A Landau-level droplet of five bosons at L = 22 with V₀, V₂ and V₄ repulsion: bounds from smaller clusters

Five bosons in the plane are restricted to one Landau level, with orbitals of angular momentum 0, 1, 2, … and total angular momentum L = 22, which leaves 255 states. A pair of relative angular momentum m (even) has the energy V_m = 1 at m = 0, 0.5 at m = 2, 0.25 at m = 4 and 0 beyond. Bound the least interaction energy E.

Bounds are rounded outwards (lower ones down, upper ones up), the certificate's constant down, and the first term of each S(x) up. Gaps come from the printed numbers.

The energy is Σ V_m n_m, where n_m ≥ 0 is the mean number of pairs with that m, so conditions on the n_m bound it from below. The m of the 10 pairs sum to 5/2 times the part of L that isn't in the centre of mass, so Σ m n_m ≤ 5·22/2 = 55, a mean m ≤ 11/2. The optimum, on the convex hull of V_m, is n₂ = 1.25 and n₆ = 8.75, with V₂ = 0.5 and V₆ = 0, so E ≥ 1.25·0.5 + 8.75·0 → 0.62.

The guiding-centre structure factor at wave number √x is a mean square. Averaged over directions, that says S(x) = 2.5 exp(x/2) + Σ n_m L_m(x) ≥ 0, with Laguerre's L_m. With the first term rounded up, that optimum has S(0.6) ≈ 3.38 + 1.25·(−0.020) + 8.75·(−0.543) ≈ −1.4. Imposing it at 19 points up to x = 5 gives 1.20, at n₀ ≈ 1.20, n₆ ≈ 8.52 and n₁₄ ≈ 0.276 (rounded afterwards). The rounded certificate is V_m ≥ 0.517 − 0.0425 m + 0.483 L_m(0.6) for m = 0, 2, …, 22, so E ≥ 10·0.517 − 0.0425·55 − 0.483·3.38 ≥ 1.19. The unrounded certificate, which isn't printed, proves the stronger 1.20.

Clusters give another bound. Let e_k(M) be the least energy of k particles with angular momentum M. Any k of the five have the same energy per pair as the whole, and a mean internal M ≤ 22(k − 1)/4, so the lower convex hull of e_k over all M ≤ 22 bounds that energy. Only M near the mean are listed, but the hull also takes in the others, bounded by diagonalization or by the hull for k − 1.
k = 3, mean M ≤ 11: for M = 6 to 16, e₃ ≥ 1.125, 1.1249, 0.8437, 0.5856, 0.5856, 0.5833, 0.2267, 0.2267, 0.2267, 0.0532, 0.0532. The hull rests on M = 9 and 12, so E ≥ (10/3)·[(1/3)·0.5856 + (2/3)·0.2267] ≥ 1.15.
k = 4, mean M ≤ 33/2: for M = 12 to 21, e₄ ≥ 1.669, 1.669, 1.4866, 1.2941, 1.0911, 1.0911, 0.9792, 0.9094, 0.6552, 0.6552. The hull rests on M = 16 and 20, so E ≥ (10/6)·[(7/8)·1.0911 + (1/8)·0.6552] ≥ 1.72.

From above, the best single configuration, in the orbitals 1² 4¹ 8² (exponents are occupations), has n₀, n₂, …, n₁₄ ≈ 1.95, 2.45, 1.71, 1.80, 1.12, 0.11, 0.57, 0.10 and, from all its unrounded n_m, E ≤ 3.60. Diagonalization gives 1.02, 1.58, 1.39, 3.52, 1.16, 0.57, 0.37, 0.34 and E ≤ 2.16.
bound | largest matrix | E ≥ | gap/2.16 | time
pairs | 1 | 0.62 | 71% | –
pairs and S(x) | 1 | 1.20 | 44% | 4 ms
k = 3 | 30 | 1.15 | 47% | 10 ms
k = 4 | 136 | 1.72 | 20% | 20 ms

For L = 19 to 24, the best of these methods, rerun at each L, put E in [2.23, 2.61], [2.05, 2.31], [1.87, 2.25], [1.72, 2.16], [1.59, 1.98], [1.45, 1.85].